How a potential on C5 polarizes the rest of 2H-1,2,3-triazole

2H-1,2,3-Triazole, C₂H₃N₃, is the planar ring N–NH–N–CH–CH, numbered 1 to 5 in that order. The ring atoms lie on a circle in the yz plane, with z pointing from its centre to N2 and numbers increasing from +z towards +y, and outside bonds are radial. Its bonds, and their symmetric copies, are N1–N2 = 1.32, N3–C4 = 1.32, C4–C5 = 1.43, N–H = 1.01 and C–H = 1.09 Å. Ĥ is the Coulomb Hamiltonian of 6 π electrons (30 more are frozen) in 5 orbitals: π₁² π₂² π₃² of Hartree–Fock (RHF) in cc-pVDZ, and the 2 virtual π combinations closest to the STO-3G space. Its rounded integrals define a finite-basis problem, not the continuum one. Energies are in Eh, with totals counted from E(RHF) = −240.788 Eh. The Fock levels are π₁ −0.646 (44% on N2), π₂ −0.393 (38% each on N1 and N3), π₃ −0.379 (35% on N2), π₄ 0.231 (30% each on N1 and N3) and π₅ 0.325 (38% each on C4 and C5). Percentages are uncertified weights of orbitals on atoms and, below, of vectors in excitations i → a of the RHF determinant (only the largest are listed).

ψ is the lowest of 28 ¹A₁ states (in C₂v), with energy E₀. Let O_b be the number of π electrons on atom b, in Löwdin-orthogonalized projections of the valence STO-3G functions. Adding −εO_a to Ĥ, where a is C5, changes ⟨O_b⟩ by εR_b to first order. Bound R_b, first when b is N3. Bounds are rounded outwards. Widths are taken from the printed bounds; other table entries, intermediate steps and diagnostics use unrounded values.

As an exception, the self-response's ratio to the uncoupled one comes from the printed numbers. Its range is rounded outwards.

R_b = 2⟨f|K⁻¹|g⟩, where K = Ĥ − E₀, and f and g are the parts of O_aψ and O_bψ orthogonal to ψ. An untimed diagonalization, then verified, supplies ψ and the gap in K ⪰ Δ for each symmetry in which f has a part:
symmetry | states | lowest state | Δ | f consists of | ‖f‖ | ‖g‖ | ⟨f, g⟩
¹A₁ | 27 | 54% π₃ → π₄ | 0.306 | 51% π₂ → π₅ and 33% π₃ → π₄ | 0.3364 | 0.403 | −0.1021
¹B₂ | 22 | 61% π₂ → π₄ | 0.409 | 72% π₃ → π₅ and 18% π₁ → π₅ | 0.5029 | 0.434 | 0.1052

For any x and y, with residuals r = f − Kx and s = g − Ky, J = ⟨f, y⟩ + ⟨x, s⟩ is off by ⟨r|K⁻¹|s⟩. As ‖2K⁻¹ − 1/Δ‖ ≤ 1/Δ, R_b lies in 2J + (⟨r, s⟩ ± ‖r‖‖s‖)/Δ, summed over symmetries (Barnsley–Robinson). With x = y = 0 this is (−0.1021 ± 0.3364×0.4030)/0.306 + (0.1052 ± 0.5029×0.4340)/0.409 ≈ [−1.06, 0.91]. Taking x = f/ω, with f's mean excitation energy ω = 0.519 and 0.524, and y likewise, gives 0.0263 + (−0.001201 ± 0.05704×0.06906)/0.306 + (0.009233 ± 0.1102×0.1049)/0.409 ≈ [0.003, 0.087]. Later rows make J stationary in larger spaces: the span of O_cψ over all atoms c, or excitations of the determinant. Widths are relative to the uncertified R_b = 0.0584.
x and y | dimension | ms | 2J | centre shift | ± | R_b | relative width | R_a
x = y = 0 | 0 | 2 | 0 | −0.076 | 0.977 | [−1.06, 0.91] | 3370% | [0.00, 1.98]
x ∝ f, y ∝ g | 2 | 2 | 0.0263 | 0.0187 | 0.0411 | [0.003, 0.087] | 144% | [1.401, 1.483]
span of all O_cψ | 4 | 2 | 0.0259 | 0.0195 | 0.0376 | [0.007, 0.083] | 130% | [1.407, 1.480]
singles | 6 | 2 | 0.088 | −0.072 | 0.289 | [−0.28, 0.31] | 1010% | [1.27, 1.86]
up to doubles | 27 | 2 | 0.069 | −0.029 | 0.163 | [−0.13, 0.21] | 582% | [1.35, 1.71]
up to triples | 43 | 2 | 0.0588 | −0.0013 | 0.0067 | [0.050, 0.065] | 26% | [1.451, 1.464]

2J is no bound off the diagonal: it is too high in the row 'singles' and too low in 'x ∝ f, y ∝ g'. Pooling the symmetries, with one gap and total norms, would make the doubles' interval 1.2 times as wide. The 4 vectors made from the correlated ψ give an interval 4.5 times narrower than the 27 excitations of the determinant.

For all atoms, beside the uncertified sum over uncoupled RHF orbitals:
b | bonds from C5 | ⟨f, g⟩ | uncoupled | x ∝ f, y ∝ g | span of all O_cψ | up to triples | first of all the trial spaces to fix the sign
C5 | 0 | 0.3661 | 1.389 | [1.401, 1.483] | [1.407, 1.480] | [1.451, 1.464] | x ∝ f, y ∝ g
N1 | 1 | −0.2073 | −0.800 | [−0.813, −0.730] | [−0.807, −0.730] | [−0.784, −0.769] | x ∝ f, y ∝ g
C4 | 1 | −0.1398 | −0.395 | [−0.590, −0.508] | [−0.583, −0.510] | [−0.564, −0.552] | x ∝ f, y ∝ g
N2 | 2 | −0.0221 | −0.190 | [−0.197, −0.136] | [−0.197, −0.150] | [−0.193, −0.168] | x ∝ f, y ∝ g
N3 | 2 | 0.0031 | −0.004 | [0.003, 0.087] | [0.007, 0.083] | [0.050, 0.065] | x ∝ f, y ∝ g

Alternation of the sign with the number of bonds provably fails at N2. The uncoupled estimate has the wrong sign at N3. By the best bounds on R_a, the self-response is 1.04 to 1.06 times the uncoupled one.